Stability against breakup of charges (−1, −1, −1, +4) of masses (10, 10, 2, 1)

Four point charges move in continuous three-dimensional space, with H = Σ pᵢ²/2mᵢ + Σᵢ<ⱼ qᵢqⱼ/rᵢⱼ and ħ = 1. Particles 1 to 4 have charges −1, −1, −1, +4 and masses 10, 10, 2, 1. E is the bottom of the spectrum, at zero total momentum, with identical particles symmetric in space. Labels such as 14 name groups of particles. Is there a bound state, and by how much?

All bounds are rounded outwards (lower ones down, upper ones up). Percentages come from the printed numbers and, except the first trial function's, are rounded down.

By the HVZ theorem the continuum starts at the lowest breakup into two fragments. A trial energy proves binding only against lower bounds on those. A fragment with no attraction counts as 0, and a pair with attraction −g/r and ν = 1/mᵢ + 1/mⱼ has −g²/(2ν). Triples are bounded below by a verified local energy (Barta) or by their pairs. Upper bounds come from Gaussians or from their own breakups. Rounded outwards:
14, 24: g = 4, ν = 1.1, energy [−7.2728, −7.2727]
34: g = 4, ν = 1.5, energy [−5.3334, −5.3333]
124: [−15.1867, −15.1663], at least 100% below its pair 14
134, 234: [−12.1619, −12.1291], at least 66% below its pair 14

The breakups, up to symmetry, are:
fragments | their charges | energy
124 + 3 | +2, −1 | [−15.1867, −15.1663]
134 + 2 | +2, −1 | [−12.1619, −12.1291]
13 + 24 | −2, +3 | [−7.2728, −7.2727]
12 + 34 | −2, +3 | [−5.3334, −5.3333]
123 + 4 | −3, +4 | 0
The lowest is 124 + 3. If the lowest breakup has oppositely charged fragments, their 1/r tail binds them. Here every breakup is of that type. So the system is bound whatever a trial function gives.

A first trial function is exp(−Σ aᵢⱼrᵢⱼ²), with a₁₄ = a₂₄ = 2.9, a₃₄ = 0.89 and the rest zero. Its kinetic energy is (3/2)Σaν ≈ (3/2)(2 × 2.9 × 1.1 + 0.89 × 1.5) ≈ 11.57. Each ⟨1/r⟩ is √(8/(πΩ)), where Ω is the pair's resistance in a network of conductances aᵢⱼ: Ω₁₂ = 0.6897, Ω₁₃ = Ω₂₃ = 1.468, Ω₁₄ = Ω₂₄ = 0.3448, Ω₃₄ = 1.124. The potential energy is 1.921 + 2 × 1.317 − 8 × 2.718 − 4 × 1.505 ≈ −23.21. The total, about −11.64, is 23% short of −15.1867.

Sums of such Gaussians, symmetrized and with every aᵢⱼ locally optimized as a random search adds terms, under a growing cap on their widths, give in ball arithmetic the upper bounds U. Margins are relative, and rounded down.
Gaussians | U | margin below −15.1867 | below −15.1663 (no proof) | seconds
1 | −15.91 | 4.76% | 4.90% | 0.1
3 | −17.62 | 16.0% | 16.1% | 0.2
8 | −17.99 | 18.4% | 18.6% | 0.4
20 | −18.0900 | 19.1% | 19.2% | 1.4
60 | −18.1025 | 19.1% | 19.3% | 3.5
200 | −18.1031 | 19.2% | 19.3% | 15

U first passes −15.1867 with one Gaussian. The system is bound, by at least 2.91. A separate splitting of H into triples gives E ≥ −18.741, so the binding energy is at most 3.58.

In the last trial state (⟨1/r⟩ is rounded so as to raise the energy, and ⟨r⟩ is uncertified):
pairs | qᵢqⱼ | ⟨1/r⟩ | ⟨r⟩ | ⟨r⟩ of the pair alone
12 | +1 | 3.6528 | 0.345 | –
13, 23 | +1 | 2.2881 | 0.581 | –
14, 24 | −4 | 4.2577 | 0.338 | 0.413
34 | −4 | 2.5933 | 0.564 | 0.563